Weighted cluster bounds for the mass-imbalanced Hubbard model on a two-dimensional net with triangles, pentagons and four sites per cell at n = 5/8

Spin-½ electrons move on an infinite two-dimensional lattice with sites A, B, C and D in each cell. Each cell's bonds, with the far end's cell offset in brackets, are of five types:
  α: A–B
  β: A–C, B–C
  γ: C–D, C–D(0,1)
  δ: C–D(1,0)
  ζ: D–D(0,1)
Coordination numbers are 2 for A and B, and 5 for C and D.

  H = Σ_bonds [−t↑ T↑_ij − t↓ T↓_ij] + Σ_sites U d_i,

with T↑_ij = c†_i↑ c_j↑ + h.c., T↓_ij = c†_i↓ c_j↓ + h.c., n_i = n_i↑ + n_i↓ and d_i = n_i↑ n_i↓. Here t↑ = 1, t↓ = 0.2 and U = 6. There are n = 5/8 electrons per site, or 5/2 per cell, with any magnetization, and e is the ground-state energy per site. How well do clusters of 2 to 8 sites bound e from below?

Bounds are rounded outwards (lower ones down, upper ones up), and levels are rounded down unless marked “about”. Unless stated otherwise, gaps and percentages come from the printed numbers.

Single bonds. Sharing each site's terms equally among its bonds writes H − μ Σ n_i, with μ = 1.2, as a sum of two-site operators h.
  α, 1 per cell (1 = A, 2 = B): h = −T↑_12 − 0.2 T↓_12 + 3(d_1 + d_2) − 0.6(n_1 + n_2). With N = 0 to 4 electrons the lowest levels are 0, −1.6, 0.3 − 0.3√41 ≥ −1.6210, 0.2 and 3.6.
  β, 2 per cell (1 = A, 2 = C): h = −T↑_12 − 0.2 T↓_12 + 3 d_1 + 1.2 d_2 − 0.6 n_1 − 0.24 n_2. The levels are 0, −0.42 − 0.02√2581 ≥ −1.4361, −1.4179, 0.84 − 0.04√949 ≥ −0.3923 and 2.52.
  γ, 2 per cell (1 = C, 2 = D): h = −T↑_12 − 0.2 T↓_12 + 1.2(d_1 + d_2) − 0.24(n_1 + n_2). The levels are 0, −1.24, 0.12 − 0.6√5 ≥ −1.2217, −0.52 and 1.44.
  δ, 1 per cell (1 = C, 2 = D): the same h as γ.
  ζ, 1 per cell (1 = D, 2 = D): the same h as γ.
A cell has ⟨Σ n_i⟩ = 2.5, so e ≥ [−1.621 + 2 × (−1.4361) + 2 × (−1.24) − 1.24 − 1.24 + 1.2 × 2.5]/4 = −1.6133.

Upper bounds come from trial states. Uncorrelated sites, filled at random so as to minimize just the on-site terms, have energy 0. A Hartree–Fock state in a doubled cell (local spins up to 0.48, a net spin of 0.19 per site, densities that differ by up to 0.58 on equivalent sites) gives e ≤ −0.6765. Separate strips holding 13/14 of the bonds, in matrix-product states of bond dimension 20, give e ≤ −0.6671. A gap is the distance from a lower bound to −0.6765, relative to the energy 0.6765 gained over the uncorrelated sites.

Anderson's clusters. Averaging a ground state over the lattice's symmetries keeps its energy and gives equivalent terms equal means. The equivalent sites are A ~ B. So if a cluster operator h has the same total coefficient, for each type of term, as one cell of H − μ Σ n_i, then 4e − 2.5μ = ⟨h⟩, which is at least the lowest level λ of h over all sectors of particle number and Sᶻ. Each bound has its own best μ, and a cluster's means refer to a mixture of the lowest states of h with the right density. Several clusters (I, II, …) may share h, and then their λ add. In equal sharing, each of them counts once for every symmetric copy that it has per cell. The table gives the lower bound on e when each total is shared equally, and when the shares are optimized. Sites are named by position, so B10 is site B of cell (1,0).
row | sites | shape | bonds | largest sector | equal weights | optimized | gap | seconds
(a) | A00 B00 C00; C00 D00 D01; A00 C00 D10 | triangle; triangle; path | 1α 2β; 2γ 1ζ; 1β 1δ | 9 | −1.1835 | −1.0878 | 61% | 0.2
(b) | A00 B00 C00 D00; C01 C10 D10 D11 | triangle, one dangling site; triangle, one dangling site | 1α 2β 1γ; 2γ 1δ 1ζ | 36 | −0.9983 | −0.9221 | 36% | 0.2
(c) | A00 B00 C00 D00 D01; A00 B00 C00 D00 D10 | two triangles; triangle, two dangling sites | 1α 2β 2γ 1ζ; 1α 2β 1γ 1δ | 100 | −0.9847 | −0.9301 | 37% | 0.6
(d) | A00 B00 C00 D00 D01 D10 | two triangles, one dangling site | 1α 2β 2γ 1δ 1ζ | 400 | −0.8849 | −0.8543 | 26% | 0.7
(e) | A00 B00 C00 D00 C01 D01 D10 | two triangles, two dangling sites | 1α 2β 3γ 1δ 1ζ | 1225 | −0.9152 | −0.8450 | 25% | 3
(f) | A00 B00 C00 D00 C01 D01 D10 D11 | two triangles, 5-ring | 1α 2β 3γ 2δ 2ζ | 4900 | −0.8962 | −0.8251 | 22% | 20
(g) | A00 B00 C00 D00 C01 D01 D02 D10 | three triangles, one dangling site | 1α 2β 4γ 1δ 2ζ | 4900 | −0.8751 | −0.8056 | 19% | 21
With equal weights (e) and (f) each lose to some smaller cluster. Optimized, (d) with 6 sites beats every equal-weight row.

Number the sites as listed, from 1. Row (a) has bonds α 12, β 13 23 in I, γ 12 13, ζ 23 in II and β 12, δ 23 in III. Its optimized weights, at μ = 0.53, round to
  h on I = −0.2 T↓_12 − 0.06(T↓_13 + T↓_23)/2 − T↑_12 − 1.17(T↑_13 + T↑_23)/2 + 9(d_1 + d_2)/2 + 0.97 d_3 − 1.08(n_1 + n_2)/2 − 0.09 n_3.
  h on II = −0.4(T↓_12 + T↓_13)/2 − 0.2 T↓_23 − 2(T↑_12 + T↑_13)/2 − T↑_23 + 2.61 d_1 + 5.08(d_2 + d_3)/2 − 0.29 n_1 − 0.49(n_2 + n_3)/2.
  h on III = −0.34 T↓_12 − 0.2 T↓_23 − 0.83 T↑_12 − T↑_23 + 3 d_1 + 2.42 d_2 + 0.92 d_3 + 0.02 n_1 − 0.15 n_2 − 0.04 n_3.
With 0, 1, 2, … electrons the lowest levels are about 0.00, −1.915, −1.918, −1.75, −0.64, 2.67, 7.63 on I; 0.00, −2.26, −2.373, −1.77, −0.48, 2.82, 6.13 on II; 0.00, −1.384, −1.389, −1.09, −0.09, 2.32, 6.00 on III. The proved minima give e ≥ [−1.9181 − 2.3726 − 1.3890 + 0.53 × 2.5]/4 ≥ −1.0887. A separate certificate, not shown, has less rounded coefficients, and its own minima over all particle numbers give −1.0878.

Row (d) has bonds α 12, β 13 23, γ 34 35, δ 36, ζ 45. Its optimized weights, at μ = 0.68, round to
  h = −0.2 T↓_12 − 0.4(T↓_13 + T↓_23)/2 − 0.4(T↓_34 + T↓_35)/2 − 0.2 T↓_36 − 0.2 T↓_45 − T↑_12 − 2(T↑_13 + T↑_23)/2 − 2(T↑_34 + T↑_35)/2 − T↑_36 − T↑_45 + 12(d_1 + d_2)/2 + 6 d_3 + 6.16(d_4 + d_5)/2 − 0.16 d_6 − 1.36(n_1 + n_2)/2 − 0.68 n_3 − (n_4 + n_5)/2 + 0.32 n_6.
The levels are about 0.00, −3.30, −4.89, −5.117, −5.117, −5.070, −4.89, −3.89, −2.04, 1.54, 5.54, 11.86, 18.56. The proved minimum gives e ≥ [−5.1173 + 0.68 × 2.5]/4 ≥ −0.8544. A separate certificate with less rounded coefficients gives −0.8543.

Row (e) has bonds α 12, β 13 23, γ 34 36 56, δ 37, ζ 46. In its certificate, at μ = 0.67, h is the sum over rows of the coefficient times the average of the operators.
operators | equal share | mean at equal shares (uncertified) | optimized coefficient, rounded
T↑_ij on γ bonds, total −2:
  T↑_34 | 1/3 | 0.32 | −0.82
  T↑_36 | 1/3 | 0.26 | −0.94
  T↑_56 | 1/3 | 0.53 | −0.24
T↓_ij on γ bonds, total −0.4:
  T↓_34 | 1/3 | 0.07 | −0.09
  T↓_36 | 1/3 | 0.09 | −0.24
  T↓_56 | 1/3 | 0.003 | −0.07
d_i on C, total 6:
  d_3 | 1/2 | 0.02 | 5.85
  d_5 | 1/2 | 0.00007 | 0.15
d_i on D, total 6:
  d_4 | 1/3 | 0.004 | 2.69
  d_6 | 1/3 | 0.005 | 3.3
  d_7 | 1/3 | 0.002 | 0.01
n_i on C, total −0.67:
  n_3 | 1/2 | 0.53 | −0.65
  n_5 | 1/2 | 0.87 | −0.02
n_i on D, total −0.67:
  n_4 | 1/3 | 0.60 | −0.44
  n_6 | 1/3 | 0.49 | −0.47
  n_7 | 1/3 | 0.80 | 0.24
The terms that leave no choice add −T↑_12 − 0.2 T↓_12 − 2(T↑_13 + T↑_23)/2 − 0.4(T↓_13 + T↓_23)/2 − T↑_37 − 0.2 T↓_37 − T↑_46 − 0.2 T↓_46 + 12(d_1 + d_2)/2 − 1.34(n_1 + n_2)/2.
The levels are about 0.00, −3.18, −4.74, −4.97, −5.053, −5.058, −4.99, −4.83, −4.61, −3.63, −1.78, 1.78, 5.74, 12.07, 18.64. The proved minimum gives e ≥ [−5.0577 + 0.67 × 2.5]/4 ≥ −0.8457. A separate certificate with less rounded coefficients gives −0.8450. Equal weights let ⟨n_5⟩ exceed ⟨n_3⟩ by 0.34, and the optimum brings both to about 0.60.

Reweighting (e) gains 0.0702, or 29% of its gap at equal weights. By the unrounded bounds of separate runs, reweighting only n_i gives 39% of that gain, only T↑_ij gives 12%, only d_i gives 8% and only T↓_ij gives 3%. Reweighting all but n_i gives 21%, all but T↑_ij gives 69%, all but d_i gives 60% and all but T↓_ij gives 96%.

The gap 0.1685 of (e) splits among the terms of H by the difference of their uncertified means:
term | coefficient per site | mean in the bound | in the best trial state | part of the gap
T↑_ij on α bonds | −0.25 | 0.705 | 0.598 | 0.027
T↓_ij on α bonds | −0.05 | 0.200 | 0.045 | 0.008
T↑_ij on β bonds | −0.5 | 0.319 | 0.329 | −0.005
T↓_ij on β bonds | −0.1 | 0.230 | 0.035 | 0.020
T↑_ij on γ bonds | −0.5 | 0.321 | 0.387 | −0.033
T↓_ij on γ bonds | −0.1 | 0.246 | 0.0003 | 0.025
T↑_ij on δ bonds | −0.25 | 0.666 | 0.471 | 0.049
T↓_ij on δ bonds | −0.05 | 0.122 | 0.0003 | 0.006
T↑_ij on ζ bonds | −0.25 | 0.745 | 0.301 | 0.111
T↓_ij on ζ bonds | −0.05 | 0.289 | 0.00002 | 0.014
d_i on A and B | 3 | 0.0090 | 0.0093 | 0.001
d_i on C | 1.5 | 0.015 | 0.001 | −0.021
d_i on D | 1.5 | 0.022 | 0.00002 | −0.033

Result: −0.8056 ≤ e ≤ −0.6765, a gap of 19%. The lower bound comes from row (g), by a separate certificate that is not shown.